Choosing moments to bound the energy of s-indacene in the Pariser–Parr–Pople model

The molecule is C₁₂H₈, with the SMILES C1=CC2=CC3=CC=CC3=CC2=C1. Its 12 carbons, numbered in that order, have one π orbital each, and the 14 bonds are 1–2–…–12, 1–12, 3–11 and 5–9. The Hamiltonian is H = −Σ tᵢⱼhᵢⱼ + U Σ nᵢ↑nᵢ↓ + Σ Vᵢⱼ(nᵢ − 1)(nⱼ − 1), where hᵢⱼ = Σσ (c†ᵢσ cⱼσ + h.c.) hops along a bond. The hopping tᵢⱼ is 2.2 eV on 3–11 and 5–9, and 2.4 eV on the other bonds, with U = 11.26 eV. The geometry is idealized as flat, with bonds of 1.4 Å and regular rings. The last sum has each pair of atoms once. At r Å apart, Vᵢⱼ is Ohno's form U/√(1 + (Ur/14.4)²) rounded to 0.01 eV, which at the shortest distances gives 7.59 eV at 1.40 Å, 5.54 eV at 2.265 Å and 5.25 eV at 2.425 Å.

E₀ is the lowest energy of this finite lattice model with 12 π electrons. Which of nine families of constraints raise a lower bound on it most?

Bounds are rounded outwards (lower ones down, upper ones up), and in the table of candidates, shares between 1.5% and 2% are rounded down. Unless stated otherwise, gaps and percentages come from the printed numbers.

The Hückel levels are −5.745, −4.723, −3.200, −2.710, −1.540, −1.376, 0, 2.005, 3.740, 3.899, 4.250 and 5.400 eV, so 12 free electrons close a shell below a gap of 1.376 eV, at a total of −38.59 eV. With the interaction, the best determinant found, which breaks spin symmetry with |n↑ − n↓| up to 0.38, gives E₀ ≤ −25.756 eV, and a Lanczos vector of spin 0 over 853,776 determinants gives E₀ ≤ −27.496 eV. Their difference, 1.740 eV, serves as the correlation energy.

A ground state makes the matrix ⟨A†B⟩ positive semidefinite for A, B in any list of operators, and has ⟨A†(Σnᵢ − 12)⟩ = 0, so the least ⟨H⟩ under these conditions is a lower bound. The first list has 1, cᵢσ, nᵢ, nᵢ↑nᵢ↓, cᵢ↑cᵢ↓, the spins Sᵢ and their adjoints. Averaging over spin rotations and the four permutations of the atoms that preserve H leaves 147 unknown moments, and the bound is −38.193 eV. No state has the optimal moments found. They make atom 3 empty, single and double with probabilities p₀ = 0.000, p₁ = 1.000 and p₂ = 0.000, for which Cauchy–Schwarz limits √(⟨h₂₃⟩² + ⟨h₃₄⟩² + ⟨h₃,₁₁⟩²) to √(8p₁)(√p₀ + √p₂) = 0.00, yet they have √(1.026² + 1.227² + 0.921²) = 1.85.

At atom 3 the equations of motion are
  [c₃↑, H] = −2.4c₂↑ − 2.4c₄↑ − 2.2c₁₁↑ + 11.26n₃↓c₃↑ + φc₃↑,
  [n₃↓c₃↑, H] = 11.26n₃↓c₃↑ + φn₃↓c₃↑ − 2.4(n₃↓c₂↑ − S⁻₃c₂↓ + c†₂↓c₃↑c₃↓) − 2.4(n₃↓c₄↑ − S⁻₃c₄↓ + c†₄↓c₃↑c₃↓) − 2.2(n₃↓c₁₁↑ − S⁻₃c₁₁↓ + c†₁₁↓c₃↑c₃↓),
where φ = 7.59(n₂ − 1) + 7.59(n₄ − 1) + 7.59(n₁₁ − 1) + 5.54(n₁ − 1) + … is the potential of the other atoms.
They suggest some of these nine candidates, each taken together with adjoints, spin-rotated images and i ↔ j:
- Hubbard operators: nᵢ↓cᵢ↑ on the 12 atoms
- bond hops: c†ᵢσ cⱼσ′ on the 14 bonds
- spin-dressed electrons: Sᶻᵢcⱼ↑ + S⁻ᵢcⱼ↓ on the 14 bonds
- pair-dressed holes: c†ⱼ↓cᵢ↑cᵢ↓ on the 14 bonds
- assisted hops: Σσ (nᵢ,−σ − ½)c†ᵢσ cⱼσ on the 14 bonds
- distant spin dressings: Sᶻᵢcₖ↑ + S⁻ᵢcₖ↓ on the 20 pairs i, k two bonds apart
- distant charge dressings: nᵢcₖ↑ on the 20 pairs i, k two bonds apart
- two-site density matrices: ρ ⪰ 0 on the 14 bonds
- stationarity conditions: ⟨[H, A†B]⟩ = 0, true of any eigenstate, for A and B of the form cᵢ↑ or nᵢ↓cᵢ↑

Each round tries every candidate left. The table gives the share of the remaining gap that it closes, and the best is kept. A row ends when its family is kept. We stop after six rounds. Figures for sets whose bounds aren't printed use unrounded values.

candidate | round 1 | round 2 | round 3 | round 4 | round 5 | round 6
Hubbard operators | 47% | 18% | 8% | 9%
bond hops | 64%
spin-dressed electrons | 0% | 24%
pair-dressed holes | 21% | 10% | 17%
assisted hops | 20% | 7% | 8% | 6% | 4% | 6%
distant spin dressings | 0% | 2% | 1.7% | 5% | 10% | 11%
distant charge dressings | 5% | 1% | 5% | 3% | 19%
two-site density matrices | 13% | 0.1% | 5% | 0.3% | 0% | 0%
stationarity conditions | 0% | 0.1% | 0.2% | 0.1% | 0.1% | <0.1%

round | added | moments | largest block | seconds for the kept set | E₀ ≥ | gap/correlation energy
1 | bond hops | 368 | 15 | 0.4 | −31.304 | 219%
2 | spin-dressed electrons | 523 | 15 | 0.6 | −30.387 | 166%
3 | pair-dressed holes | 820 | 18 | 1.7 | −29.890 | 138%
4 | Hubbard operators | 1004 | 22 | 1.6 | −29.684 | 126%
5 | distant charge dressings | 1809 | 32 | 6.6 | −29.258 | 101%
6 | distant spin dressings | 2789 | 42 | 39 | −29.056 | 90%

The spin-dressed electrons work together with the bond hops: they raise the bound by under 0.001 eV in round 1, but by 0.917 eV in round 2. Once the bond hops are in, the gain from Hubbard operators falls from 4.985 eV to 0.702 eV. Leaving one family out of the final set multiplies its gap by 2.0 (bond hops), 1.32 (spin-dressed electrons), 1.31 (pair-dressed holes), 1.37 (Hubbard operators), 1.26 (distant charge dressings) and 1.13 (distant spin dressings).

Here are some uncertified moments of the optima found, beside the symmetry-averaged trial state's. Some spin correlations are left out.

moment | round 1 | round 2 | round 6 | trial state
⟨n₁⟩ | 1.032 | 1.048 | 1.038 | 1.085
⟨n₂⟩ | 0.977 | 0.966 | 0.976 | 0.937
⟨n₃⟩ | 1.034 | 1.054 | 1.053 | 1.088
⟨n₄⟩ | 0.946 | 0.912 | 0.905 | 0.864
⟨n₁↑n₁↓⟩ | 0.169 | 0.207 | 0.210 | 0.244
⟨n₂↑n₂↓⟩ | 0.129 | 0.152 | 0.169 | 0.152
⟨n₃↑n₃↓⟩ | 0.185 | 0.226 | 0.240 | 0.263
⟨n₄↑n₄↓⟩ | 0.122 | 0.134 | 0.149 | 0.140
⟨h₁₂⟩ | 1.244 | 1.249 | 1.237 | 1.270
⟨h₂₃⟩ | 1.093 | 1.069 | 1.049 | 0.972
⟨h₃₄⟩ | 1.175 | 1.172 | 1.178 | 1.187
⟨h₃,₁₁⟩ | 0.975 | 0.945 | 0.849 | 0.892
⟨S₁·S₂⟩ | – | −0.217 | −0.238 | −0.228
⟨S₂·S₃⟩ | – | −0.151 | −0.169 | −0.127
⟨S₃·S₄⟩ | – | −0.189 | −0.203 | −0.184
⟨S₃·S₁₁⟩ | – | −0.100 | −0.086 | −0.102

With the multipliers checked in interval arithmetic, the families kept give −29.056 ≤ E₀ ≤ −27.496 eV.